Density-matrix bounds for triplet TeF⁺ as its bond stretches, (8e, 6o)

The bond length is set to r = 1.6, 1.88, 2.3, 2.7, 3.2, 3.8 and 4.7 Å. At each point H is the Coulomb Hamiltonian of 8 electrons in the 6 natural orbitals of a ³A₂ CASSCF/def2-SVP (core potential on Te) solution, with 12 inner orbitals (7 a₁, 1 a₂, 2 b₁, 2 b₂) kept full. This finite model is defined by its integrals in double precision, and its lower bounds say nothing about the continuum.

Orbitals at 1.88 Å (C2v labels; main atomic weights):
1 (b₁), 2 (b₂): F 2pπ
3 (a₁): σ; F 2p 74%, Te 5p 23%
4 (b₁), 5 (b₂): Te 5pπ
6 (a₁): σ*; Te 5p 58%, F 2p 19%, non-valence 16%

E(r) is H's lowest triplet eigenvalue, in millihartree (mEh) from −366.013 hartree. The correlation energy will mean its depth below Φ, the high-spin determinant of these orbitals with most weight in that state. How do the lower bounds hold up along this path, and what do they prove about its shape?

Energy bounds are rounded outwards (lower ones down, upper ones up). The gaps and percentages that follow come from the printed numbers, and are rounded up where marked ≤.

⟨H⟩ is linear in the one- and two-electron density matrices (the moments), so its minimum under conditions that every state obeys is a lower bound, here certified in interval arithmetic. The minimizing moments are called the optimum. With annihilators a, occupations n = a†a and their total N, ⟨B†B⟩ ≥ 0 for any linear combination B of monomials aa (D), a†a† (Q) or a†a (G). For aaa (T1) or a†aa (T2), the three-electron terms cancel in ⟨B†B + BB†⟩ ≥ 0. With S_z = S = 1, the sum rules are ⟨X(N↑ − 5)⟩ = ⟨X(N↓ − 3)⟩ = ⟨XS₊⟩ = 0 for X = 1 or a†a.

Full CI gives the trial state Ψ (³A₂), which is numerically exact, so the gaps below are the lower bounds' own slack.
r | natural occupations | weight of Φ | correlation energy | E ≤
1.6 Å | 2.00 2.00 1.98 1.00 1.00 0.02 | 0.99 | 27.9 | 36.208
1.88 Å | 1.99 1.99 1.95 1.01 1.01 0.05 | 0.97 | 41.1 | −40.900
2.3 Å | 1.99 1.99 1.78 1.01 1.01 0.22 | 0.87 | 79.3 | −7.003
2.7 Å | 2.00 2.00 1.42 1.00 1.00 0.58 | 0.63 | 142 | 15.963
3.2 Å | 2.00 2.00 1.16 1.00 1.00 0.84 | 0.43 | 213 | 20.488
3.8 Å | 2.00 2.00 1.06 1.00 1.00 0.94 | 0.36 | 262 | 20.822
4.7 Å | 2.00 2.00 1.01 1.00 1.00 0.99 | 0.34 | 295 | 20.528
At 3.2 Å, 3.8 Å and 4.7 Å, Φ is a poor reference. It may lie well above the Hartree–Fock determinant, which would make the relative gaps there look smaller.

Lower bounds, with each gap as a share of the correlation energy:
r | DQ | DQG | DQG+T1 | DQG+T1+T2
1.6 Å | −19.3 (199%) | 36.028 (0.65%) | 36.062 (0.52%) | 36.205 (0.011%)
1.88 Å | −134.8 (228%) | −41.226 (0.79%) | −41.204 (0.74%) | −40.907 (0.017%)
2.3 Å | −201.4 (245%) | −7.317 (0.40%) | −7.299 (0.37%) | −7.009 (0.0076%)
2.7 Å | −280 (208%) | 15.862 (0.071%) | 15.874 (0.063%) | 15.961 (≤ 0.0015%)
3.2 Å | −345 (172%) | 20.447 (0.019%) | 20.456 (0.015%) | 20.487 (≤ 0.00047%)
3.8 Å | −398 (160%) | 20.814 (0.0031%) | 20.817 (0.0019%) | 20.821 (≤ 0.00039%)
4.7 Å | −449 (159%) | 20.526 (≤ 0.00068%) | 20.526 (≤ 0.00068%) | 20.527 (≤ 0.00034%)
mean seconds | 0.1 | 0.3 | 0.6 | 2.4

Next is the DQG optimum, uncertified. An eigenvalue is the least value of a condition's mean square over B with coefficients of norm 1 (– if above −10⁻⁵). Points where its gap is at most 0.002 mEh are left out.
r | DQG gap | largest difference from Ψ's occupations | T1 eigenvalue | T2 eigenvalue | gap closed by T1
1.6 Å | 0.180 | 0.0003 | −0.00009 | −0.00014 | 19%
1.88 Å | 0.326 | 0.0007 | −0.00010 | −0.00034 | 6.7%
2.3 Å | 0.314 | 0.0012 | −0.00016 | −0.00079 | 5.7%
2.7 Å | 0.101 | 0.0020 | −0.00021 | −0.00047 | 12%
3.2 Å | 0.041 | 0.0034 | −0.00011 | −0.00023 | 22%
3.8 Å | 0.008 | 0.0013 | −0.00003 | −0.00004 | 38%

At 1.88 Å, where the DQG gap is largest in mEh, Ψ has the leading weights |222110⟩ 0.969, |220112⟩ 0.017, |121211⟩ 0.0052 (digits are occupations of that point's natural orbitals, in order). The DQG optimum violates T1, for example on orbitals 1, 2 [F 2pπ], 3 [σ] and 6 [σ*]. Take B₁ = a₃↓a₂↓a₂↑, B₂ = a₃↓a₁↓a₁↑ and B₃ = a₆↓a₆↑a₃↓ (braces are anticommutators).
rounded mean of | Ψ | DQG
{B₁†, B₁} = n₂↑n₂↓n₃↓ + (1−n₂↑)(1−n₂↓)(1−n₃↓) = 1 − n₂↑ − n₂↓ − n₃↓ + n₂↑n₂↓ + n₂↑n₃↓ + n₂↓n₃↓ | 0.97270 | 0.97217
{B₂†, B₂} = n₁↑n₁↓n₃↓ + (1−n₁↑)(1−n₁↓)(1−n₃↓) | 0.97270 | 0.97217
{B₃†, B₃} = n₃↓n₆↑n₆↓ + (1−n₃↓)(1−n₆↑)(1−n₆↓) | 0.00044 | 0.00034
{B₁†, B₂} = [n₃↓ + (1−n₃↓)]a†₂↑a†₂↓a₁↓a₁↑ = a†₂↑a†₂↓a₁↓a₁↑ | 0.00021 | 0.00021
{B₁†, B₃} = [n₃↓ + (1−n₃↓)]a†₂↑a†₂↓a₆↓a₆↑ = a†₂↑a†₂↓a₆↓a₆↑ | −0.01424 | −0.01421
{B₂†, B₃} = [n₃↓ + (1−n₃↓)]a†₁↑a†₁↓a₆↓a₆↑ = a†₁↑a†₁↓a₆↓a₆↑ | −0.01424 | −0.01421
For B = B₁ + B₂ + 54B₃, the last column gives ⟨B†B + BB†⟩ = 0.97217 + 0.97217 + 2916×0.00034 + 2×0.00021 − 108×0.01421 − 108×0.01421 = −0.13316, against 0.15302 in Ψ. Alone, this 3×3 block gives E ≥ −41.222, closing 1.2% of the gap.

That optimum also violates T2, for example on orbitals 1 [F 2pπ], 3 [σ], 4 [Te 5pπ] and 6 [σ*]. Take B₁ = a†₆↑a₃↓a₁↓ and B₂ = a†₁↑a₄↓a₁↓.
rounded mean of | Ψ | DQG
{B₁†, B₁} = n₁↓n₃↓(1−n₆↑) + (1−n₁↓)(1−n₃↓)n₆↑ = n₆↑ + n₁↓n₃↓ − n₁↓n₆↑ − n₃↓n₆↑ | 0.969526 | 0.968841
{B₂†, B₂} = (1−n₁↑)n₁↓n₄↓ + n₁↑(1−n₁↓)(1−n₄↓) | 0.000079 | 0.000056
{B₁†, B₂} = [n₁↓ + (1−n₁↓)]a†₁↑a†₃↓a₆↑a₄↓ = a†₁↑a†₃↓a₆↑a₄↓ | 0.008359 | 0.009059
In the last column the cross term's size exceeds the Cauchy–Schwarz limit √(0.968841×0.000056) = 0.007366. For B = B₁ − 79B₂, ⟨B†B + BB†⟩ = 0.968841 + 6241×0.000056 − 158×0.009059 = −0.112985, against 0.141843 in Ψ. Alone, this 2×2 block gains next to nothing.

One point's lower bound and another's upper bound enclose E(4.7 Å) − E(1.88 Å), which the trial energies put at 61.428.
conditions | at least | at most | width over that
DQG | 20.526 − (−40.900) = 61.426 | 20.528 − (−41.226) = 61.754 | 0.53%
DQG+T1 | 20.526 − (−40.900) = 61.426 | 20.528 − (−41.204) = 61.732 | 0.50%
DQG+T1+T2 | 20.527 − (−40.900) = 61.427 | 20.528 − (−40.907) = 61.435 | 0.013%
DQG proves that 1.88 Å is the lowest of these points in this orbital space, whereas DQ cannot rule out 2.3 Å, 2.7 Å, 3.2 Å, 3.8 Å or 4.7 Å.